Second-order bounds on the kinetic energy of quartet AlSi

AlSi has a bond of 2.43 Å, with z pointing from Al to Si. Ĥ is the Coulomb Hamiltonian of 7 electrons (20 more are frozen) in 8 orbitals: 7σ² 8σ² 9σ¹ 3π² of Hartree–Fock (ROHF) in cc-pVTZ, and the 3 virtual combinations closest to the STO-3G space. Its rounded integrals define a finite-basis problem, not the continuum one. Energies are in Eh, with totals counted from E(ROHF) = −530.793 Eh. The spin-averaged Fock levels are 7σ −0.584 (76% on Si), 8σ −0.374 (75% on Al), 9σ −0.138 (64% on Si), 3π −0.120 (85% on Si), 4π 0.255 (85% on Al) and 10σ 0.446 (62% on Al). Percentages are uncertified weights of orbitals on atoms and, below, of vectors in excitations i → a of the ROHF determinant (only the largest are listed).

ψ is the lowest of 352 ⁴A₂ states (in C₂v), and A is the kinetic energy, ½Σp² over the 7 active electrons (in Eh). Operators are projected on these states. Enclose ⟨A⟩ in ψ with a width quadratic in the error of the trial states φ: configuration interaction truncated by excitation rank. A sharp floor under the second level may be used. Bounds are rounded outwards. Widths are taken from the printed bounds; other table entries, intermediate steps and diagnostics use unrounded values.

As exceptions, shares of the width and ratios quoted in the text come from the printed numbers. The bound s on the sine of φ's angle to ψ is rounded up.

The one-electron matrix of A has the rounded eigenvalues 0.783 (×2), 0.895, 1.065, 1.33, 2.268 (×2), 2.853. Filling the unrounded ones from either end with 5 up spins and 2 down spins gives A₋ = 6.42 ≤ A ≤ A₊ = 14.91. The second ⁴A₂ level (83% 8σ → 9σ), rounded down, is β = 0.090. A verified Cholesky factorization of Ĥ − β plus a rank-one term proves that only ψ lies below it (this step needs the whole matrix, and is not timed below). Let E and a be the means in φ, r = (Ĥ − E)φ, σ = ‖r‖ and f = (A − a)φ. By Temple and Eckart, the sine of φ's angle to ψ is at most s = σ/√(σ² + (β − E)²).

For x ⊥ φ, subtracting [Ĥ, |x⟩⟨φ| − |φ⟩⟨x|] from A leaves ⟨A⟩ unchanged since ψ is an eigenstate (the hypervirial theorem). In φ, the mean becomes a′ = a − 2⟨r, x⟩ and the spread ρ = ‖f − Kx‖, where K is Ĥ − E projected off φ. Splitting ψ along and across φ then puts ⟨A⟩ between a′ ∓ 2sρ + s²(A∓ − a′ ∓ 2σ‖x‖), and solving Kx ≈ f removes the term linear in s.

CISDTQ has E = −0.0344 and σ = 0.002312, so s = 0.002312/√(0.002312² + 0.1244²) ≈ 0.0186. It has a = 7.31063, ‖f‖ = 0.5521 and ⟨r, f⟩ = −3.70×10⁻⁶. On f, K has mean 0.80450 and root mean square 0.84942, so the best multiple is x = (0.80450/0.84942²) f = 1.12 f, with ρ = 0.5521×√(1 − (0.80450/0.84942)²) ≈ 0.177. With x minimizing ρ among m vectors f, Kf, …:
m | ms | ρ | ‖x‖ | a′ | 2sρ | lower | upper
0 | – | 0.552 | 0 | 7.31063 | 0.0205 | 7.289 | 7.334
1 | 3 | 0.177 | 0.616 | 7.31064 | 0.00658 | 7.303 | 7.320
2 | 8 | 0.0808 | 0.741 | 7.31069 | 0.00300 | 7.3073 | 7.3164
4 | 11 | 0.0413 | 0.806 | 7.31067 | 0.00153 | 7.3088 | 7.3149
8 | 14 | 0.0108 | 0.916 | 7.31067 | 0.000400 | 7.3099 | 7.3137
16 | 19 | 0.000139 | 0.936 | 7.31066 | 5.15×10⁻⁶ | 7.3103 | 7.3133

At m = 16 the bounds are 7.31066 − 5.15×10⁻⁶ − 0.000345×(0.891 + 0.0043) and 7.31066 + 5.15×10⁻⁶ + 0.000345×(7.599 + 0.0043). The two terms in ρ are then 0.34% of the width, against 91% at m = 0. The last x is 28% 8σ → 9σ, 25% 8σ → 10σ and 10% 8σ² → 4π², and its largest contributions to a′ − a are 6.5×10⁻⁶ (7σ 8σ² 9σ 3π → 4π³ 10σ²), 6.2×10⁻⁶ (7σ² 8σ 3π² → 9σ 4π² 10σ²) and 4.1×10⁻⁶ (7σ² 8σ² 9σ → 3π 4π³ 10σ).

Diagonalization gives 7.3107, from which these errors are counted. Each row uses the first m within 15% of its best width, and the last column divides its width by 0.0883, the distance from ROHF's 7.2224 to the uncertified true 7.3107 (A₋ or A₊ marks a bound no better than that):
φ | dimension | σ | s | error of a | of the last a′ | width at m = 0 | m used | lower | upper | relative width
ROHF | 1 | 0.167 | 0.881 | −0.088 | −0.089 | 7.5 | 0 | A₋ | 13.9 | 85
CIS | 14 | 0.155 | 0.854 | −0.073 | −0.083 | 7.1 | 0 | A₋ | 13.5 | 80
CISD | 83 | 0.0377 | 0.293 | −0.0077 | −0.0026 | 1.4 | 2 | 7.17 | 8.02 | 9.6
CISDT | 220 | 0.0204 | 0.163 | −0.0018 | −0.00066 | 0.59 | 4 | 7.27 | 7.53 | 2.9
CISDTQ | 330 | 0.00231 | 0.0186 | −3.5×10⁻⁵ | −5.9×10⁻⁶ | 0.045 | 16 | 7.3103 | 7.3133 | 0.034

For ROHF and CIS the commutator gains less than 15%. From CIS to CISDTQ, s falls 46-fold, the plain width 160-fold and the corrected one 2400-fold. The ROHF value, 7.22239, is first excluded by CISDT, and CISDTQ proves that correlation in this space raises ⟨A⟩ by 0.0879 to 0.0910 Eh. Of the uncertified shift, 0.0883, changes of occupation (chiefly 7σ −0.016, 8σ −0.054, 9σ +0.013, 4π +0.052 and 10σ +0.016) supply 0.0890. The other −0.0007 is off-diagonal, A_pq times the density matrix, with its largest terms from 3π–4π (4×0.114×(−0.0313) ≈ −0.014), 8σ–9σ (2×0.0870×0.0657 ≈ 0.011) and 7σ–8σ (2×0.181×0.00796 ≈ 0.0029).

Changing Al–Si from 2.43 Å, with new orbitals, CISDTQ gives:
Al–Si | ROHF | range | s | m | ρ | a′ | lower | upper
2.10 Å | 7.661 | [6.78, 16.11] | 0.021 | 16 | 0.00020 | 7.7601 | 7.7596 | 7.7635
2.80 Å | 7.013 | [6.24, 14.06] | 0.016 | 16 | 0.00018 | 7.0889 | 7.0886 | 7.0907
3.30 Å | 6.942 | [6.11, 13.55] | 0.012 | 16 | 0.00017 | 7.00741 | 7.00729 | 7.00824
3.90 Å | 6.996 | [6.11, 13.22] | 0.0054 | 16 | 7.9×10⁻⁵ | 7.05508 | 7.05504 | 7.05526

So ⟨A⟩ is lower at 3.30 Å than at any other value shown.